Bounds on the magnetization curve of the spin-1 Heisenberg antiferromagnet on a bond-depleted body-centred cubic lattice, J = (1, 1, 1, 1)

Spins 1 sit on an infinite body-centred cubic lattice with 1/8 of its bonds removed. Its 3D cell has two sites (A, B), and B(0,0,−1) is B shifted by (0,0,−1) cells. Each cell's seven bonds form four symmetry classes:
class 1, J₁ = 1: A–B, A–B(0,0,−1), A–B(1,1,0), A–B(1,1,−1) (making sheets)
class 2, J₂ = 1: B–B(1,0,0) (making chains)
class 3, J₃ = 1: A–A(1,0,0) (making chains)
class 4, J₄ = 1: A–A(0,1,0) (making chains)
H = Σ J Sᵢ·Sⱼ − h Σ Sᶻᵢ counts each bond once, with ħ = 1. Bound the ground-state energy per site e at every h ≥ 0, and the field h* at which all spins become polarized.

Decimal bounds and ranges are rounded outwards (lower ends down, upper ends up). Gaps come from the rounded bounds.

Let c₁, c₂, c₃, c₄ be the mean of ⟨S·S⟩ over each class, and m that of ⟨Sᶻ⟩, which by site letter is m = (1/2)m(A) + (1/2)m(B). Then e = 2c₁ + (1/2)c₂ + (1/2)c₃ + (1/2)c₄ − hm. A piece with total spin T has Tᶻ ≤ T, so any rising line under its levels, plotted against T, is an operator inequality in Tᶻ. Averaged over the piece's symmetry copies, it holds for these means in any state. S₁, S₂, … are a piece's spins as listed, and a sum of spins shares its letter with its quantum number.

The bond A–B has levels −2, −1, 1 at T = 0, 1, 2, so c₁ ≥ max[−2, m(A) + m(B) − 2, 2m(A) + 2m(B) − 3].
The bond B–B(1,0,0) likewise gives c₂ ≥ max[−2, 2m(B) − 2, 4m(B) − 3].
The bond A–A(1,0,0) likewise gives c₃ ≥ max[−2, 2m(A) − 2, 4m(A) − 3].
The bond A–A(0,1,0) likewise gives c₄ ≥ max[−2, 2m(A) − 2, 4m(A) − 3].
(a) On the complete bipartite graph of 2 + 3 sites {A, A(1,1,0), A(1,0,0), B(1,1,0), B(1,1,−1)}, K = S₁+S₂, L = S₃+S₄+S₅ and T = K+L give K·L = (1/2)T(T+1) − (1/2)L(L+1) − (1/2)K(K+1). Its lowest level for each T is −6, −8, −6, −3, 1, 6 at T = 0, 1, 2, 3, 4, 5, and Tᶻ averages to 3m(A) + 2m(B). So
  4c₁ + c₃ + c₄ ≥ max[−8, 6m(A) + 4m(B) − 10, 9m(A) + 6m(B) − 12, 12m(A) + 8m(B) − 15, 15m(A) + 10m(B) − 19].
(b) On the six-arm star {B, A, A(0,0,1), B(1,0,0), B(−1,0,0), A(−1,−1,0), A(−1,−1,1)}, K = S₂+…+S₇ and T = S₁+K give S₁·K = (1/2)T(T+1) − (1/2)K(K+1) − 1. Its lowest level for each T is −2, −3, −4, −5, −6, −7, −1, 6 at T = 0, 1, 2, 3, 4, 5, 6, 7, and Tᶻ averages to 4m(A) + 3m(B). So
  4c₁ + 2c₂ ≥ max[−7, 24m(A) + 18m(B) − 37, 28m(A) + 21m(B) − 43].
(c) On the eight-arm star {A, B, A(1,0,0), A(−1,0,0), A(0,1,0), A(0,−1,0), B(0,0,−1), B(1,1,0), B(1,1,−1)}, K = S₂+…+S₉ and T = S₁+K give S₁·K = (1/2)T(T+1) − (1/2)K(K+1) − 1. Its lowest level for each T is −2, −3, −4, −5, −6, −7, −8, −9, −1, 8 at T = 0, 1, 2, 3, 4, 5, 6, 7, 8, 9, and Tᶻ averages to 5m(A) + 4m(B). So
  4c₁ + 2c₃ + 2c₄ ≥ max[−9, 40m(A) + 32m(B) − 65, 45m(A) + 36m(B) − 73].

Minimizing e under these, with c₁ ≤ 1, c₂ ≤ 1, c₃ ≤ 1, c₄ ≤ 1, |m(A)| ≤ 1 and |m(B)| ≤ 1, gives a broken line:
h | optimal c₁, c₂, c₃, c₄ | optimal m(A), m(B) | e ≥
0 to 6 | −5/4, −1, −1/3, −5/3 | 1/6, 1/2 | −4 − (1/3)h
6 to 9 | −5/6, −1, −4/3, −4/3 | 1/3, 1/2 | −7/2 − (5/12)h
9 to 12 | −7/12, −1, −1/3, −1/3 | 2/3, 1/2 | −2 − (7/12)h
12 to 15 | 5/12, 1, −1/3, −1/3 | 2/3, 1 | 1 − (5/6)h
above 15 | 1, 1, 1, 1 | 1, 1 | 7/2 − h
As e is concave in h, and its slope is at least −1, only the corners need proof, each by a positive combination of the inequalities:
  h = 0: e = (1/2)(2c₁ + c₂) + (1/2)(2c₁ + c₃ + c₄) ≥ −7/4 − 9/4 = −4
  h = 6: e = (1/2)(c₂ − 2m(B)) + (1/2)(4c₁ + c₃ + c₄ − 6m(A) − 4m(B)) ≥ −1 − 5 = −6
  h = 9: e = (1/4)(c₂ − 2m(B)) + (1/4)(c₂ − 4m(B)) + (1/2)(4c₁ + c₃ + c₄ − 9m(A) − 6m(B)) ≥ −1/2 − 3/4 − 6 = −29/4
  h = 12: e = (1/2)(c₂ − 4m(B)) + (1/2)(4c₁ + c₃ + c₄ − 12m(A) − 8m(B)) ≥ −3/2 − 15/2 = −9
  h = 15: e = (1/2)(−m(B)) + (1/2)(c₂ − 4m(B)) + (1/2)(4c₁ + c₃ + c₄ − 15m(A) − 10m(B)) ≥ −1/2 − 3/2 − 19/2 = −23/2

Trial states give upper bounds. In the cone state the spins have azimuth 0° at A, 180° at B, advancing by 180°, 180° and 0° per cell along the axes, and one polar angle θ. So e ≤ −(7/2) sin²θ + (7/2) cos²θ − h cos θ, which is least at cos θ = (1/14)h, up to 1.
State 1 has all spins up: c₁ = 1, c₂ = 1, c₃ = 1, c₄ = 1 and m = 1, so e ≤ 7/2 − h.

The pieces are added one at a time below. Gaps are relative to 3.500, the size of the trial energy at h = 0. The last column is what the inequalities allow once e is at most the trial energy, before that is rounded.
h | e ≥ from bonds | with (a) | with (b) | with (c) | e ≤ | gap | m over its saturated value
0 | −7.000 | −5.000 | −4.750 | −4.000 | −3.500 (cone) | 14% | ≤ 0.42
2.5 | −7.000 | −5.417 | −5.213 | −4.834 | −3.723 (cone) | 32% | ≤ 0.55
5 | −7.000 | −5.834 | −5.775 | −5.667 | −4.392 (cone) | 36% | 0.07 to 0.66
7.5 | −7.375 | −6.625 | −6.625 | −6.625 | −5.508 (cone) | 32% | 0.20 to 0.78
10 | −8.500 | −7.834 | −7.834 | −7.834 | −7.071 (cone) | 22% | 0.30 to 0.89
12.5 | −9.875 | −9.417 | −9.417 | −9.417 | −9.080 (cone) | 9.6% | 0.52 to 0.97

Above h = 15 the lower bound equals the polarized state's energy, so h* ≤ 15. The cone is lower than that state up to h = 14. Small tilts εu, with u = 3, −2 on A, B and reversed with each step along the first or second axis, do better. As Σ(uᵢ − uⱼ)² is 100, 16, 36 and 36 by class, they change a cell's energy by ε²/2 times hΣSᵢuᵢ² − ΣJSᵢSⱼ(uᵢ − uⱼ)² = 13h − 188, which is negative for h < 188/13. So 14.461 ≤ h* ≤ 15.000.